Lowest level of a crossing of two quantum wells with 100 meV barriers

In this cross-section the outer rectangles reach to infinity. The inner column is 5 nm wide, and the inner row is 6 nm high.

 1  [2]  3
[4] [5] [6]
 7  [8]  9

Brackets mark the well material, with V = 0 and effective mass m = 0.35. Elsewhere V = 100 meV and m = 0.4. Bound the lowest level E of −∇·c∇ + V in the plane, where c = (38.1/m) meV·nm², and its binding energy below the continuum of the quantum wells. Then bound the probabilities of some well-occupied rectangles.

Bounds, including those on the binding energy and probabilities, are rounded outwards (lower ones down, upper ones up). Gaps, binding energies and the probabilities' ranges come from the printed bounds.

In meV and nm, c = 108.9 in the well and 95.25 outside. Motion along any one column or row costs at least that line's one-dimensional lowest level ε.

line | well widths | ε ≥
column 1, 4, 7 | 6 nm | 15.6
column 2, 5, 8 | unbounded | 0
column 3, 6, 9 | 6 nm | 15.6
row 1, 2, 3 | 5 nm | 20.2
row 4, 5, 6 | unbounded | 0
row 7, 8, 9 | 5 nm | 20.2

The outermost lines put the continuum's edge between 15.6848 and 15.6849. With ε as the potential along the other axis, and the smaller c throughout, the adiabatic bound is E ≥ 8.4 by columns and 8.1 by rows. Hard walls around a 6 nm strip give E ≤ 108.9×π²/36 ≤ 29.9, too high to show binding.

Hersch's method gives each shared border its own number p, and adds p∫ψ² over that border to the energy on one side and −p∫ψ² on the other, which changes nothing in total. Each rectangle then separates into intervals with these Robin coefficients at their ends (c∂ψ/∂n + pψ = 0), and E is at least the lowest rectangle's level. The table gives each interval's two coefficients and its ground state, with rounded constants and coordinates measured within the rectangle, and adds up the exact levels, each rounded down.

rectangle | x ends: ground state | y ends: ground state | level ≥
1 | (open, −58): exp(0.609x) | (−70, open): exp(−0.735y) | 100 − 35.4 − 51.5 = 13.1
2 | (58, 58): cos(0.380x − 0.95) | (−22, open): exp(−0.202y) | 15.7 − 4.5 = 11.2
3 | (−58, open): exp(−0.609x) | (−70, open): exp(−0.735y) | 100 − 35.4 − 51.5 = 13.1
4 | (open, −16): exp(0.147x) | (70, 70): sin(0.355y + 0.50) | −2.4 + 13.7 = 11.3
5 | (16, 16): cos(0.229x − 0.57) | (22, 22): cos(0.236y − 0.71) | 5.6 + 6.0 = 11.6
6 | (−16, open): exp(−0.147x) | (70, 70): sin(0.355y + 0.50) | −2.4 + 13.7 = 11.3
7 | (open, −58): exp(0.609x) | (open, −70): exp(0.735y) | 100 − 35.4 − 51.5 = 13.1
8 | (58, 58): cos(0.380x − 0.95) | (open, −22): exp(0.202y) | 15.7 − 4.5 = 11.2
9 | (−58, open): exp(−0.609x) | (open, −70): exp(0.735y) | 100 − 35.4 − 51.5 = 13.1

Hence E ≥ 11.2, set by rectangles 2 and 8. Subdividing tightens this. Each row below uses the optimal p on its grid for the lower bound, and Rayleigh–Ritz with piecewise biquadratic functions for the upper one. Those end in exponential tails.

parts per inner side | per open side | numbers p | lower | upper | gap/binding | time
1 | 1 | 12 | 11.56 | 14.35 | 83% | 5 ms
2 | 2 | 60 | 12.10 | 12.42 | 9.5% | 10 ms
4 | 4 | 264 | 12.249 | 12.334 | 2.5% | 30 ms
8 | 8 | 1104 | 12.305 | 12.328 | 0.68% | 90 ms
16 | 17 | 4900 | 12.3210 | 12.3267 | 0.17% | 0.4 s

It binds by 3.3581 to 3.3639 meV (the table divides by the first), where the adiabatic bound allows 7.3 and the certificate 4.5.

Add a potential ±v where the ground state has probability P. As a trial state it gives E(±v) ≤ E ± vP, so with E ≤ 12.3267, Hersch's lower bounds on E(+v) and E(−v) confine P.

place | v | E(+v) ≥ | E(−v) ≥ | proved range of P | best trial state
5 | 1 | 12.7110 | 11.8826 | 38.4% to 44.5% | 41.5%
4 | 1 | 12.4822 | 12.0989 | 15.5% to 22.8% | 19.0%
2 | 1 | 12.3874 | 12.2148 | 6.0% to 11.2% | 8.6%
the barrier | 5 | 12.4641 | 12.1369 | 2.7% to 3.8% | 3.3%